Is the CCSD density matrix that of any state? Silirene (C₂H₄Si) with C–H at 1.3 Å, (10e, 10o)

The model geometry is C2v, with these bond lengths in Å: C1–C2 1.34; each Si–C 1.82; C1–H1, C2–H2 1.09; Si–H3, Si–H4 1.49. Angles: H3–Si–C1 122°, H1–C1–Si 155°. Dihedrals: C2–Si–C1–H1 180°, H3–Si–C1–C2 about 104°. From there C1–H1 and C2–H2 are set to 1.3 Å, the pieces moving rigidly. H is the Coulomb Hamiltonian of 10 electrons in the 10 natural orbitals of a ¹A₁ CASSCF/def2-SVP solution, with 10 inner orbitals (6 a₁, 2 b₁, 2 b₂) kept full. This finite model is defined by its integrals in double precision, and its lower bounds say nothing about the continuum.

Orbitals (C2v labels; main atomic weights):
1 (a₁): σ(Si–C); C 2p 68%, Si 3p 18%
2 (b₂): σ(C–H); C 2s 39%, C 2p 27%, H1/H2 1s 22%
3 (a₁): σ(C–H); H1/H2 1s 42%, C 2p 35%
4 (b₂): σ(Si–C, C–H); C 2p 44%, Si 3p 28%
5 (b₁): mixed; C 2p 94%
6 (a₂): mixed; C 2p 100%
7 (a₁): σ*(C–H); H1/H2 1s 49%, C 2s 27%
8 (b₂): σ*(Si–C, C–H); Si 3p 36%, H1/H2 1s 26%, C 2s 18%
9 (b₂): σ*(Si–C, C–H); C 2p 55%, H1/H2 1s 24%
10 (a₁): σ*(Si–C); Si 3s 32%, C 2p 23%, Si 3p 17%, non-valence 13%

The determinant Φ with occupations |2222200000⟩ lies at −366.7151 hartree. E is H's lowest singlet eigenvalue, in millihartree (mEh) from there, and −E will be called the correlation energy. Which positivity conditions do the CCSD moments break, and does that take the CCSD energy below E?

Energy bounds are rounded outwards (lower ones down, upper ones up), and the Hartree–Fock, MP2, CCSD and CCSD(T) energies towards E. The bounds' gaps, and the percentages that follow, come from the printed numbers.

⟨H⟩ is linear in the one- and two-electron density matrices (the moments), so its minimum under conditions that every state obeys is a lower bound, here certified in interval arithmetic. The minimizing moments are called the optimum. With annihilators a, occupations n = a†a and their total N, ⟨B†B⟩ ≥ 0 for any linear combination B of monomials aa (D), a†a† (Q) or a†a (G). For aaa (T1) or a†aa (T2), the three-electron terms cancel in ⟨B†B + BB†⟩ ≥ 0. The moments are spin-invariant, and obey the sum rules ⟨X(N − 10)⟩ = ⟨XS_z⟩ = 0 for X = 1 or a†a.

Full CI (5,048 ¹A₁ functions) gives a state Ψ with the leading weights |2222200000⟩ 0.903, |2222020000⟩ 0.023, |2112201100⟩ 0.0059, |2211201010⟩ 0.0047, |2122111000⟩ 0.0045, |1222110010⟩ 0.0041. Ψ proves E ≤ −128.379 and is numerically exact, so a lower bound's gap to that is its own slack. MP2, CCSD (iterated from the CISD amplitudes) and CCSD(T) are floating-point values for the same H, on the restricted Hartree–Fock solution that Φ relaxes to. Its HOMO–LUMO gap is 0.63 hartree. In mEh from Φ, it lies at −0.109, MP2 at −95.306, CCSD at −127.171 and CCSD(T) at −127.866.

The CCSD moments are symmetrized matrix elements between its left (Λ) and right states. They obey the sum rules and give its energy, but since the two states differ, squares need not be positive. Like the optima, they are uncertified. In this selection, n with no arrow counts both spins, and S is an orbital's spin.
rounded mean of | Ψ | CCSD | DQG+T1+T2 | DQG
n₁ | 1.973 | 1.974 | 1.973 | 1.969
n₂ | 1.966 | 1.967 | 1.965 | 1.956
n₃ | 1.965 | 1.965 | 1.964 | 1.958
n₄ | 1.961 | 1.962 | 1.959 | 1.954
n₅ | 1.934 | 1.936 | 1.933 | 1.919
n₆ | 0.069 | 0.067 | 0.070 | 0.083
n₇ | 0.042 | 0.040 | 0.042 | 0.048
n₈ | 0.037 | 0.036 | 0.038 | 0.048
n₉ | 0.032 | 0.031 | 0.032 | 0.037
n₁₀ | 0.022 | 0.022 | 0.023 | 0.028
a†₆↑a†₆↓a₅↓a₅↑ | −0.153 | −0.152 | −0.154 | −0.151
a†₇↑a†₇↓a₃↓a₃↑ | −0.059 | −0.059 | −0.060 | −0.074
a†₈↑a†₈↓a₄↓a₄↑ | −0.048 | −0.046 | −0.049 | −0.098
S₅·S₆ | −0.007 | −0.007 | −0.007 | −0.010
S₇·S₈ | −0.007 | −0.007 | −0.007 | −0.005

An eigenvalue is the least value of a condition's mean square over B with coefficients of norm 1. For the CCSD moments:
condition | eigenvalue | its operator B
D | −0.00011 | 0.68 a₆↓a₆↑ − 0.42 a₁₀↓a₁₀↑ − 0.35 a₈↓a₈↑ − 0.34 a₉↓a₉↑ − 0.24 a₇↓a₇↑ + …
Q | −0.00017 | 0.88 a†₅↑a†₅↓ − 0.35 a†₂↑a†₂↓ − 0.26 a†₃↑a†₃↓ + 0.12 a†₆↑a†₆↓ − 0.12 a†₁↑a†₁↓ + …
G | −0.00017 | 0.49 a†₅↑a₆↑ − 0.49 a†₅↓a₆↓ + 0.30 a†₂↑a₇↑ − 0.30 a†₂↓a₇↓ + 0.28 a†₃↑a₈↑ + …
T1 | above −10⁻⁵ | –
T2 | −0.00005 | 0.53 n₅↑a₆↑ + 0.27 n₅↓a₆↑ − 0.26 a†₅↓a₆↓a₅↑ − 0.21 n₇↓a₆↑ − 0.20 n₉↓a₆↑ + …

CCSD violates D, for example on orbitals 1 [σ(Si–C)], 5, 6 [mixed] and 8, 9 [σ*(Si–C, C–H)]. Take B₁ = a₅↑a₁↑, B₂ = a₉↑a₆↑ and B₃ = a₈↑a₆↑.
rounded mean of | Ψ | CCSD
B₁†B₁ = n₁↑n₅↑ | 0.954969 | 0.955701
B₂†B₂ = n₆↑n₉↑ | 0.001284 | 0.000645
B₃†B₃ = n₆↑n₈↑ | 0.000876 | 0.000164
B₁†B₂ = a†₁↑a†₅↑a₉↑a₆↑ | −0.025824 | −0.024739
B₁†B₃ = a†₁↑a†₅↑a₈↑a₆↑ | 0.011406 | 0.011239
B₂†B₃ = n₆↑a†₉↑a₈↑ | −0.000278 | −0.000269
For B = B₁ + 30B₂ − 17B₃, the last column gives ⟨B†B⟩ = 0.955701 + 900×0.000645 + 289×0.000164 − 60×0.024739 − 34×0.011239 + 1020×0.000269 = −0.008489, against 0.710049 in Ψ.

CCSD violates Q, for example on orbitals 2 [σ(C–H)] and 5, 6 [mixed]. Take B₁ = a†₆↑a†₆↓, B₂ = a†₅↑a†₅↓ and B₃ = a†₂↑a†₂↓.
rounded mean of | Ψ | CCSD
B₁†B₁ = (1−n₆↑)(1−n₆↓) = 1 − n₆↑ − n₆↓ + n₆↑n₆↓ | 0.95728 | 0.95857
B₂†B₂ = (1−n₅↑)(1−n₅↓) = 1 − n₅↑ − n₅↓ + n₅↑n₅↓ | 0.02491 | 0.02413
B₃†B₃ = (1−n₂↑)(1−n₂↓) = 1 − n₂↑ − n₂↓ + n₂↑n₂↓ | 0.00479 | 0.00446
B₁†B₂ = a₆↓a₆↑a†₅↑a†₅↓ = a†₅↑a†₅↓a₆↓a₆↑ | −0.15328 | −0.15221
B₁†B₃ = a₆↓a₆↑a†₂↑a†₂↓ = a†₂↑a†₂↓a₆↓a₆↑ | −0.03109 | −0.02982
B₂†B₃ = a₅↓a₅↑a†₂↑a†₂↓ = a†₂↑a†₂↓a₅↓a₅↑ | 0.00552 | 0.00533
For B = 2B₁ + 13B₂ − 2B₃, the last column gives ⟨B†B⟩ = 4×0.95857 + 169×0.02413 + 4×0.00446 − 52×0.15221 + 8×0.02982 − 52×0.00533 = −0.02343, against 0.04919 in Ψ.

CCSD violates G, for example on orbitals 4 [σ(Si–C, C–H)], 5, 6 [mixed], 7 [σ*(C–H)] and 10 [σ*(Si–C)]. Take B₁ = a†₆↑a₄↓, B₂ = a†₅↑a₇↓ and B₃ = a†₅↑a₁₀↓.
rounded mean of | Ψ | CCSD
B₁†B₁ = n₄↓(1−n₆↑) = n₄↓ − n₄↓n₆↑ | 0.947335 | 0.948456
B₂†B₂ = (1−n₅↑)n₇↓ = n₇↓ − n₅↑n₇↓ | 0.002390 | 0.001611
B₃†B₃ = (1−n₅↑)n₁₀↓ = n₁₀↓ − n₅↑n₁₀↓ | 0.001207 | 0.000778
B₁†B₂ = a†₄↓a₆↑a†₅↑a₇↓ = a†₄↓a†₅↑a₇↓a₆↑ | 0.011082 | 0.009910
B₁†B₃ = a†₄↓a₆↑a†₅↑a₁₀↓ = a†₄↓a†₅↑a₁₀↓a₆↑ | −0.025217 | −0.025011
B₂†B₃ = (1 − n₅↑)a†₇↓a₁₀↓ | −0.000745 | −0.000697
For B = B₁ + 12B₂ + 40B₃, the last column gives ⟨B†B⟩ = 0.948456 + 144×0.001611 + 1600×0.000778 + 24×0.009910 − 80×0.025011 − 960×0.000697 = −0.006920, against 0.756103 in Ψ.

The lower bounds L are:
conditions | L | gap over −E | seconds
DQ | −2038.669 | 1488% | 0.5
DQG | −150.483 | 17% | 0.8
DQG+T1 | −135.109 | 5.2% | 2.8
DQG+T1+T2 | −129.166 | 0.61% | 20
Each comes with an identity ⟨H⟩ − L = a sum of squares, which holds for any moments that obey the sum rules. Split by condition, the certificates found give, in mEh:
certificate | moments | D | Q | G | T1 | T2 | rounding | ⟨H⟩ − L
DQ | Ψ | 993.687 | 916.603 | – | – | – | 0.000 | 1910.290
DQ | CCSD | 995.504 | 915.994 | – | – | – | 0.000 | 1911.498
DQG | Ψ | 2.266 | 3.157 | 16.681 | – | – | 0.000 | 22.104
DQG | CCSD | 2.221 | 3.121 | 17.970 | – | – | 0.000 | 23.312
DQG+T1 | Ψ | 0.249 | 0.200 | 2.713 | 3.568 | – | 0.000 | 6.730
DQG+T1 | CCSD | 0.202 | 0.111 | 3.974 | 3.651 | – | 0.000 | 7.938
DQG+T1+T2 | Ψ | 0.013 | 0.019 | 0.270 | 0.006 | 0.479 | 0.000 | 0.787
DQG+T1+T2 | CCSD | 0.013 | 0.010 | 0.870 | 0.006 | 1.097 | −0.001 | 1.995

CCSD is at least 1.208 mEh above E (about 0.94% of −E), although no state has its moments. CCSD(T) is at least 0.513 mEh above E (about 0.40% of −E). MP2 is at least 33.073 mEh above E (about 26% of −E).